Temple's inequality for a quartic double well

(a) A particle on the line has H = −d²/dx² + V with V = 2x⁴ − x³/2 − x²/4 (ħ²/2m = 1). E₀ is its lowest energy. Enclose E₀ from the mean and variance of H in simple states, with a proved bound on the next level.
(b) As in (a), with V = 2x⁴ − x³/2 − x².

Bounds are rounded outwards (lower ones down, upper ones up), ρ is rounded down, and energy variances are rounded up. Gaps and percentages come from the rounded numbers as printed.

(a) Let E₁ be the next level. The harmonic potential V₀ = 25x²/9 − 10x/27 has levels eₙ = (5/3)(2n + 1) − 1/81. Since
  V − V₀ + 4/3 = 2x⁴ − x³/2 − 109x²/36 + 10x/27 + 4/3 = 2(x² − x/8 − 4/5)² + (1/243)(x − 18/5)² + 5321x²/38880 ≥ 0
min–max gives E₁ ≥ 404/81 − 4/3 = 296/81.

If E₁ ≥ ρ, then (H − E₀)(H − ρ) ≥ 0, so a state of mean energy η < ρ and variance σ² gives Temple's bounds η − σ²/(ρ − η) ≤ E₀ ≤ η. Take ρ = 18/5.

For ψ = φ = e^(−x²), (H − 1)ψ = (2x⁴ − x³/2 − 17x²/4 + 1)φ. Averaging over the normalized φ², x is Gaussian with mean 0 and variance 1/4, so ⟨x²⟩ = 1/4, ⟨x³⟩ = 0, ⟨x⁴⟩ = 3/16, ⟨x⁵⟩ = 0, ⟨x⁶⟩ = 15/64, ⟨x⁷⟩ = 0 and ⟨x⁸⟩ = 105/256. Then
  (ψ, (H − 1)ψ) = ⟨2x⁴ − x³/2 − 17x²/4 + 1⟩ = 3/8 − 17/16 + 1 = 5/16
  ‖(H − 1)ψ‖² = ⟨4x⁸ − 2x⁷ − 67x⁶/4 + 17x⁵/4 + 353x⁴/16 − x³ − 17x²/2 + 1⟩ = 105/64 − 1005/256 + 1059/256 − 17/8 + 1 = 93/128
so η = 1 + 5/16 = 21/16 and σ² = 93/128 − (5/16)² = 161/256. Thus E₀ ≥ 21/16 − (161/256)/(18/5 − 21/16) = 1519/1464 > 1.037.

So 1.037 ≤ E₀ ≤ 1.313, a gap of 22% of the zero-point energy (1.27). Numerically (uncertified) E₀ ≈ 1.2479. On the same scale the lower bound misses it by 17%, and the upper by 5.1%. By Eckart's inequality this state has a squared overlap of at least (ρ − η)/(ρ − E₀) ≥ (183/80)/(18/5 − 1.037) ≥ 0.89 with the true one.

(b) The harmonic potential V₀ = 9x²/4 − 9x/32 has levels eₙ = (3/2)(2n + 1) − 9/1024. Since
  V − V₀ + 3/2 = 2x⁴ − x³/2 − 13x²/4 + 9x/32 + 3/2 = 2(x² − x/8 − 5/6)² + (5/96)(x − 13/10)² + 133/5760 ≥ 0
min–max gives E₁ ≥ 4599/1024 − 3/2 = 3063/1024.

Take ρ = 47/16.

For ψ = φ = e^(−5x²/6), (H − 1)ψ = (2x⁴ − x³/2 − 34x²/9 + 2/3)φ. Averaging over the normalized φ², x is Gaussian with mean 0 and variance 3/10, so ⟨x²⟩ = 3/10, ⟨x³⟩ = 0, ⟨x⁴⟩ = 27/100, ⟨x⁵⟩ = 0, ⟨x⁶⟩ = 81/200, ⟨x⁷⟩ = 0 and ⟨x⁸⟩ = 1701/2000. Then
  (ψ, (H − 1)ψ) = ⟨2x⁴ − x³/2 − 34x²/9 + 2/3⟩ = 27/50 − 17/15 + 2/3 = 11/150
  ‖(H − 1)ψ‖² = ⟨4x⁸ − 2x⁷ − 535x⁶/36 + 34x⁵/9 + 1372x⁴/81 − 2x³/3 − 136x²/27 + 4/9⟩ = 1701/500 − 963/160 + 343/75 − 68/45 + 4/9 = 10679/12000
so η = 1 + 11/150 = 161/150 and σ² = 10679/12000 − (11/150)² < 0.885. Thus E₀ ≥ 161/150 − 0.885/(47/16 − 161/150) > 0.598.

So 0.598 ≤ E₀ ≤ 1.074, a gap of 39% of the zero-point energy (1.22). Numerically (uncertified) E₀ ≈ 1.0083. On the same scale the lower bound misses it by 34%, and the upper by 5.4%. By Eckart's inequality this state has a squared overlap of at least (ρ − η)/(ρ − E₀) ≥ (2237/1200)/(47/16 − 0.598) ≥ 0.79 with the true one.